Density-matrix conditions for a six-site cluster with 10 bonds in the Hubbard model

The six sites have one orbital each, and the 10 bonds are 1–2–3–4–5–6, 1–4, 1–5, 1–6, 2–4 and 2–5. The Hamiltonian is H = −t Σ hᵢⱼ + U Σ nᵢ↑nᵢ↓, where hᵢⱼ = Σσ (c†ᵢσ cⱼσ + h.c.) hops along a bond. Here t = 1 and U = 2, so energies are in units of t.

We bound E₀, the lowest energy of this finite lattice model with eight electrons and any spin, by minimizing ⟨H⟩ under conditions that every two-electron density matrix obeys. The dual solutions are verified in interval arithmetic.

Bounds are rounded outwards (lower ones down, upper ones up). Gaps, gains and their percentages come from the printed numbers, and those marked ≤ are rounded up.

The one-electron levels are −3.562, −1, 0.562, 1 (twice) and 2, so eight free electrons leave an open shell, with two in the two orbitals at 1. The best determinant found, which breaks spin symmetry with |n↑ − n↓| up to 0.60, gives E₀ ≤ −1.1425 and a numerical eigenvector of spin 0 over 225 determinants gives E₀ ≤ −1.2811, a correlation energy of 0.1386.

Averaged over spin rotations and the eight permutations of the sites that preserve H, the one- and two-electron density matrices have 85 distinct entries, which fix ⟨H⟩ and are tied by ⟨Σnᵢ⟩ = 8 and ⟨c†c(Σnᵢ − 8)⟩ = 0. Condition D asks for ⟨A†A⟩ ≥ 0 for every combination A of products cc, which gives blocks of 21 singlet and 15 triplet pairs. Alone, it lets all 28 electron pairs take the ground state of two electrons with the one-body terms divided by 7. That energy is at least −0.8649 for a singlet and −0.6517 for a triplet, so E₀ ≥ 28×(−0.8649) = −24.2172. This puts 7.36 electrons in one orbital.

Q does the same for c†c†, and G for c†c less a constant, with 36 charge and 36 spin operators. T1 and T2 ask for ⟨A†A + AA†⟩ ≥ 0 with A made of ccc or of c†cc, in which three-electron terms cancel; T2 has 216 spin-½ and 90 spin-3/2 operators. Symmetry splits the blocks further.

conditions | largest block | seconds | E₀ ≥ | gap/correlation energy
DQ | 8 | 0.05 | −1.477 | 141%
DG | 10 | 0.07 | −1.602 | 232%
DQG | 10 | 0.08 | −1.3249 | 32%
DQG + T1 | 18 | 0.1 | −1.3115 | 22%
DQG + T2 terms within a bond | 17 | 0.1 | −1.3249 | 32%
DQG + T2 terms on any two sites | 26 | 0.1 | −1.3245 | 31%
DQG + T1 + T2 | 56 | 0.5 | −1.2850 | 2.8%

The optima found violate the missing conditions by these lowest eigenvalues, for A with a unit vector of coefficients over distinct products of spin orbitals.

optimum | Q (singlet, triplet) | G (charge, spin) | T1 (spin ½, 3/2) | T2 (spin ½, 3/2)
D | −2.8, −2.8 | −3.2, −22 | −2.9, −2.9 | −22, −22
DQ | imposed | −0.13, −0.044 | −0.069, −0.028 | −0.13, −0.085
DG | −0.19, −0.011 | imposed | −0.17, −0.0052 | −0.20, −0.038
DQG | imposed | imposed | −0.0092, −0.0055 | −0.021, −0.019
DQG + T1 | imposed | imposed | imposed | −0.016, −0.016

A most violated T2 operator at the DQG optimum has 8%, 56% and 36% of its weight on one, two and three sites. Of the 0.0399 that T1 and T2 gain together, T1 alone brings 34% and T2 within bonds 0%. Taking one block out of DQG lowers its unrounded bound by 0.222 for Q's singlets, 0.073 for G's spin block, 0.017 for G's charge block, 0.015 for Q's triplets and 0.009 for D's singlets, and by under 0.001 for D's triplets. Some of the uncertified optimal moments compare with the symmetry-averaged trial state's as follows.

moment | DQ | DQG | all five | trial state
⟨n₁⟩ | 1.209 | 1.206 | 1.202 | 1.201
⟨n₃⟩ | 1.581 | 1.587 | 1.596 | 1.599
⟨n₁↑n₁↓⟩ | 0.241 | 0.254 | 0.256 | 0.256
⟨n₃↑n₃↓⟩ | 0.587 | 0.599 | 0.610 | 0.613
⟨h₁₂⟩ | 0.569 | 0.561 | 0.559 | 0.559
⟨h₁₅⟩ | 0.379 | 0.388 | 0.401 | 0.401
⟨h₁₆⟩ | 0.679 | 0.683 | 0.683 | 0.685
⟨S₁·S₂⟩ | −0.118 | −0.153 | −0.223 | −0.261
⟨S₁·S₅⟩ | 0.096 | 0.102 | 0.106 | 0.105
⟨S₁·S₆⟩ | −0.057 | −0.026 | −0.016 | −0.014
natural occupation 3 | 1.934 | 1.912 | 1.918 | 1.920
natural occupation 4 | 1.020 | 1.012 | 1.002 | 1.000
natural occupation 5 | 1.020 | 1.012 | 1.002 | 1.000
natural occupation 6 | 0.066 | 0.088 | 0.093 | 0.089

As the electron number N varies, the first three rungs give these lower bounds.

N | best determinant | trial spin | E₀ ≤ | DQ | DG | DQG | last gap/correlation energy
4 | −7.768 | 0 | −8.019 | −8.285 | −8.048 | −8.043 | 9.6%
5 | −6.531 | 1/2 | −6.763 | −7.263 | −6.919 | −6.885 | 53%
6 | −4.938 | 0 | −5.146 | −5.729 | −5.476 | −5.401 | 123%
7 | −3.281 | 1/2 | −3.445 | −3.825 | −3.774 | −3.601 | 95%
8 | −1.1425 | 0 | −1.2811 | −1.477 | −1.602 | −1.3249 | 32%
9 | 1.605 | 1/2 | 1.467 | 1.291 | 0.981 | 1.411 | 41%
10 | 4.33334 | 0 | 4.21092 | 4.21091 | 4.012 | 4.21091 | ≤0.01%